Bounds on the magnetization curve of the spin-1/2 Heisenberg antiferromagnet on the pendant-spin rutile net, J = (1, 1, 1, 1)

Spins 1/2 sit on the infinite rutile net with one extra site hanging from every site. Its 3D cell has twelve sites (A1, A2, B1 to B4, C1, C2, D1 to D4), and B1(1,−1,0) is B1 shifted by (1,−1,0) cells. Each cell's 18 bonds form four symmetry classes:
class 1, J₁ = 1: A1–B3, A1–B4, A2–B1(1,−1,0), A2–B2 (making three-site paths)
class 2, J₂ = 1: A1–B1, A1–B1(0,0,−1), A1–B2, A1–B2(0,0,−1), A2–B3(0,−1,0), A2–B3(0,−1,1), A2–B4(1,0,0), A2–B4(1,0,1) (making one-dimensional strands)
class 3, J₃ = 1: A1–C1, A2–C2 (to the pendant sites, making dimers)
class 4, J₄ = 1: B1–D1, B2–D2, B3–D3, B4–D4 (to the pendant sites, making dimers)
H = Σ J Sᵢ·Sⱼ − h Σ Sᶻᵢ counts each bond once, with ħ = 1. Bound the ground-state energy per site e at every h ≥ 0, and the field h* at which all spins become polarized.

Decimal bounds and ranges are rounded outwards (lower ends down, upper ends up). Gaps come from the rounded bounds.

Let c₁, c₂, c₃, c₄ be the mean of ⟨S·S⟩ over each class, and m that of ⟨Sᶻ⟩, which by site letter is m = (1/6)m(A) + (1/3)m(B) + (1/6)m(C) + (1/3)m(D). Then e = (1/3)c₁ + (2/3)c₂ + (1/6)c₃ + (1/3)c₄ − hm. A piece with total spin T has Tᶻ ≤ T, so any rising line under its levels, plotted against T, is an operator inequality in Tᶻ. Averaged over the piece's symmetry copies, it holds for these means in any state. S₁, S₂, … are a piece's spins as listed, and a sum of spins shares its letter with its quantum number.

The bond A1–B3 has levels −3/4, 1/4 at T = 0, 1, so c₁ ≥ max[−3/4, m(A) + m(B) − 3/4].
The bond A1–B1 likewise gives c₂ ≥ max[−3/4, m(A) + m(B) − 3/4].
The bond A1–C1 likewise gives c₃ ≥ max[−3/4, m(A) + m(C) − 3/4].
The bond B1–D1 likewise gives c₄ ≥ max[−3/4, m(B) + m(D) − 3/4].
(a) On the seven-arm star {A1, B1, B2, B3, B4, C1, B1(0,0,−1), B2(0,0,−1)}, K = S₂+…+S₈ and T = S₁+K give S₁·K = (1/2)T(T+1) − (1/2)K(K+1) − 3/8. Its lowest level for each T is −3/4, −5/4, −7/4, −9/4, 7/4 at T = 0, 1, 2, 3, 4, and Tᶻ averages to m(A) + 6m(B) + m(C). So
  2c₁ + 4c₂ + c₃ ≥ max[−9/4, 4m(A) + 24m(B) + 4m(C) − 57/4].
(b) On the three-arm star {A1, B3, B4, C1}, K = S₂+S₃+S₄ and T = S₁+K give S₁·K = (1/2)T(T+1) − (1/2)K(K+1) − 3/8. Its lowest level for each T is −3/4, −5/4, 3/4 at T = 0, 1, 2, and Tᶻ averages to m(A) + 2m(B) + m(C). So
  2c₁ + c₃ ≥ max[−5/4, 2m(A) + 4m(B) + 2m(C) − 13/4].
(c) On the square {A1, A1(0,0,1), B1, B2} (opposite corners first), K = S₁+S₂, L = S₃+S₄ and T = K+L give K·L = (1/2)T(T+1) − (1/2)L(L+1) − (1/2)K(K+1). Its lowest level for each T is −2, −1, 1 at T = 0, 1, 2, and Tᶻ averages to 2m(A) + 2m(B). So
  4c₂ ≥ max[−2, 2m(A) + 2m(B) − 2, 4m(A) + 4m(B) − 3].

Minimizing e under these, with c₁ ≤ 1/4, c₂ ≤ 1/4, c₃ ≤ 1/4, c₄ ≤ 1/4, |m(A)| ≤ 1/2, |m(B)| ≤ 1/2, |m(C)| ≤ 1/2 and |m(D)| ≤ 1/2, gives a broken line:
h | optimal c₁, c₂, c₃, c₄ | optimal m(A), m(B), m(C), m(D) | e ≥
0 to 1 | −1/4, −1/2, 1/4, −3/4 | 1/2, −1/2, 1/2, 1/2 | −5/8 − (1/6)h
1 to 5/3 | −1/2, −3/8, 1/4, −1/2 | 1/2, −1/4, 1/2, 1/2 | −13/24 − (1/4)h
5/3 to 4 | −11/28, −9/28, −5/28, 1/28 | 1/14, 2/7, 1/2, 1/2 | −61/168 − (5/14)h
4 to 29/5 | −1/12, −1/4, −7/36, 7/36 | 1/18, 4/9, 1/2, 1/2 | −35/216 − (11/27)h
above 29/5 | 1/4, 1/4, 1/4, 1/4 | 1/2, 1/2, 1/2, 1/2 | 3/8 − (1/2)h
As e is concave in h, and its slope is at least −1/2, only the corners need proof, each by a positive combination of the inequalities:
  h = 0: e = (1/3)c₄ + (1/6)(2c₁ + 4c₂ + c₃) ≥ −1/4 − 3/8 = −5/8
  h = 1: e = (1/6)(−m(A)) + (1/6)(−m(C)) + (1/3)(c₄ − m(B) − m(D)) + (1/6)(2c₁ + 4c₂ + c₃) ≥ −1/12 − 1/12 − 1/4 − 3/8 = −19/24
  h = 5/3: e = (2/9)(−m(C)) + (2/9)(−m(D)) + (1/9)(c₁ − m(A) − m(B)) + (1/18)(c₃ − m(A) − m(C)) + (1/3)(c₄ − m(B) − m(D)) + (1/9)(2c₁ + 4c₂ + c₃) + (1/9)(2c₂ − m(A) − m(B)) ≥ −1/9 − 1/9 − 1/12 − 1/24 − 1/4 − 1/4 − 1/9 = −23/24
  h = 4: e = (1/3)(−m(C)) + (−m(D)) + (1/3)(c₄ − m(B) − m(D)) + (1/6)(2c₁ + c₃ − 2m(A) − 4m(B) − 2m(C)) + (1/3)(2c₂ − m(A) − m(B)) ≥ −1/6 − 1/2 − 1/4 − 13/24 − 1/3 = −43/24
  h = 29/5: e = (3/5)(−m(C)) + (8/5)(−m(D)) + (3/5)(c₂ − m(A) − m(B)) + (1/3)(c₄ − m(B) − m(D)) + (1/60)(2c₁ + 4c₂ + c₃ − 4m(A) − 24m(B) − 4m(C)) + (3/20)(2c₁ + c₃ − 2m(A) − 4m(B) − 2m(C)) ≥ −3/10 − 4/5 − 9/20 − 1/4 − 19/80 − 39/80 = −101/40

Trial states give upper bounds. In the cone state the spins have azimuth 0° at A1, 0° at A2, 180° at B1, 180° at B2, 180° at B3, 180° at B4, 180° at C1, 180° at C2, 0° at D1, 0° at D2, 0° at D3, 0° at D4 in every cell, and one polar angle θ. So e ≤ −(3/8) sin²θ + (3/8) cos²θ − (1/2)h cos θ, which is least at cos θ = (1/3)h, up to 1.
State 1 has A1 and A2 down and the rest up: c₁ = −1/4, c₂ = −1/4, c₃ = −1/4, c₄ = 1/4 and m = 1/3, so e ≤ −5/24 − (1/3)h.
State 2 has all spins up: c₁ = 1/4, c₂ = 1/4, c₃ = 1/4, c₄ = 1/4 and m = 1/2, so e ≤ 3/8 − (1/2)h.

The pieces are added one at a time below. Gaps are relative to 0.375, the size of the trial energy at h = 0. The last column is what the inequalities allow once e is at most the trial energy, before that is rounded.
h | e ≥ from bonds | with (a) | with (b) | with (c) | e ≤ | gap | m over its saturated value
0 | −1.125 | −0.625 | −0.625 | −0.625 | −0.375 (cone) | 67% | ≤ 0.70
1 | −1.125 | −0.792 | −0.792 | −0.792 | −0.541 (state 1) | 67% | ≤ 0.83
2 | −1.459 | −1.098 | −1.092 | −1.078 | −0.875 (state 1) | 54% | 0.25 to 0.87
3 | −1.792 | −1.487 | −1.459 | −1.435 | −1.208 (state 1) | 61% | 0.41 to 0.95
4 | −2.125 | −1.875 | −1.840 | −1.792 | −1.625 (state 2) | 45% | 0.57 to 1.00
5 | −2.459 | −2.264 | −2.221 | −2.200 | −2.125 (state 2) | 20% | 0.70 to 1.00

Above h = 29/5 the lower bound equals the polarized state's energy, so h* ≤ 29/5. The cone is lower than that state up to h = 3. Small tilts εu, with u = 8, 8, −4, −4, −4, −4, −1, −1, 0, 0, 0, 0 on A1, A2, B1, B2, B3, B4, C1, C2, D1, D2, D3, D4, do better. As Σ(uᵢ − uⱼ)² is 576, 1152, 162 and 64 by class, they change a cell's energy by ε²/2 times hΣSᵢuᵢ² − ΣJSᵢSⱼ(uᵢ − uⱼ)² = 97h − 977/2, which is negative for h < 977/194. So 5.036 ≤ h* ≤ 5.800.